Two strictly correlated electrons in a Gaussian cloud with a Gaussian core

In continuous three-dimensional space, two electrons have a density ρ that is the sum of a part ∝ exp(−r²), holding 1.2, and a part ∝ exp(−r²/25), holding 0.8. Pairs at distance d repel with w = 1/d. V is the least mean repulsion of any plan, a joint distribution of the two positions with density ρ.

Bounds on the repulsion are rounded outwards (lower ones down, upper ones up). Percentages come from the printed numbers, and the most that a wavefunction can save is rounded up.

The distance is at most r₁ + r₂, with equality on opposite sides of the centre. Its mean is therefore at most ∫rρ ≈ 1.2·1.128 + 0.8·5.642 ≈ 5.867, and as w is falling and convex, V ≥ w(∫rρ) ≥ 0.170. Placing the second electron at −r₁ gives V ≤ ∫ρ/(4r) ≤ 0.384. Convexity also makes it best to match small radii with large ones, since swapping partners brings two distances closer together whenever one pair has both larger radii. With N(r) the mean number within r, the optimal plan has N(r₁) = t and N(r₂) = 2 − t, for t uniform in (0, 1). The two radii meet at r = 1.56.

To bound its energy, cut t into K equal slices. Since w is convex, a pair's mean repulsion in a slice is at least w at its mean distance (Jensen), and at most the chord of w there, drawn across all distances that the positions' ranges allow (w at the least, if they are unbounded). For K = 5, with the chords from unrounded radii:
t | inner radius | outer radius | mean distance | repulsion ≥ | ≤
0 to 0.2 | 0 to 0.657 | 7.17 to ∞ | 0.478 + 8.84 | 0.1073 | 0.1396
0.2 to 0.4 | 0.657 to 0.882 | 5.44 to 7.17 | 0.7739 + 6.257 | 0.1422 | 0.1450
0.4 to 0.6 | 0.882 to 1.08 | 3.89 to 5.44 | 0.9822 + 4.677 | 0.1767 | 0.1811
0.6 to 0.8 | 1.08 to 1.29 | 2.09 to 3.89 | 1.185 + 2.952 | 0.2417 | 0.2567
0.8 to 1 | 1.29 to 1.56 | 1.56 to 2.09 | 1.419 + 1.778 | 0.3127 | 0.3175

Averaging over the slices, with the last upper bound standing for V in gap/V:
K | V ≥ | V ≤ | gap/V | time
1 | 0.170 | 0.641 | 238% | <0.01 s
2 | 0.189 | 0.258 | 35% | <0.01 s
5 | 0.19612 | 0.20798 | 6.0% | 0.01 s
20 | 0.19742 | 0.19856 | 0.58% | 0.03 s
100 | 0.197528 | 0.197629 | 0.051% | 0.2 s
500 | 0.1975353 | 0.1975470 | 0.0059% | 0.8 s

The dual certificate is the Kantorovich potential u, with u′(r) = w′(r + f), where f is the partner's radius, and u(∞) = 0. Then u(r₁) + u(r₂) − w(d) is greatest on the plan, where it equals 0.433, so V = ∫ρu − 0.433. Uncertified values:
r | N(r) | f | w(r + f) | u(r) | u(f)
0.22 | 0.009 | 11.7 | 0.084 | 0.432 | 0.085
0.39 | 0.049 | 9.59 | 0.100 | 0.430 | 0.103
0.59 | 0.152 | 7.72 | 0.120 | 0.428 | 0.125
0.78 | 0.303 | 6.21 | 0.143 | 0.425 | 0.151
0.93 | 0.447 | 5.08 | 0.166 | 0.421 | 0.178
1.1 | 0.618 | 3.74 | 0.207 | 0.415 | 0.224
1.2 | 0.715 | 2.78 | 0.251 | 0.410 | 0.274
1.4 | 0.888 | 1.785 | 0.314 | 0.393 | 0.354
1.7 | 1.075 | 1.449 | 0.318 | 0.362 | 0.388
2.9 | 1.295 | 1.189 | 0.245 | 0.267 | 0.411
5.4 | 1.595 | 0.887 | 0.159 | 0.170 | 0.422
7.7 | 1.847 | 0.592 | 0.121 | 0.126 | 0.428

Two independent electrons with this density would repel by half the Hartree energy, 0.4190. Keeping one inside r = 1.56 and one outside, at random angles, gives the outer one's ⟨1/r⟩ = 0.2820, which gains 62% of the possible saving. No wavefunction with this density can save more than 52.9% of the 0.4190.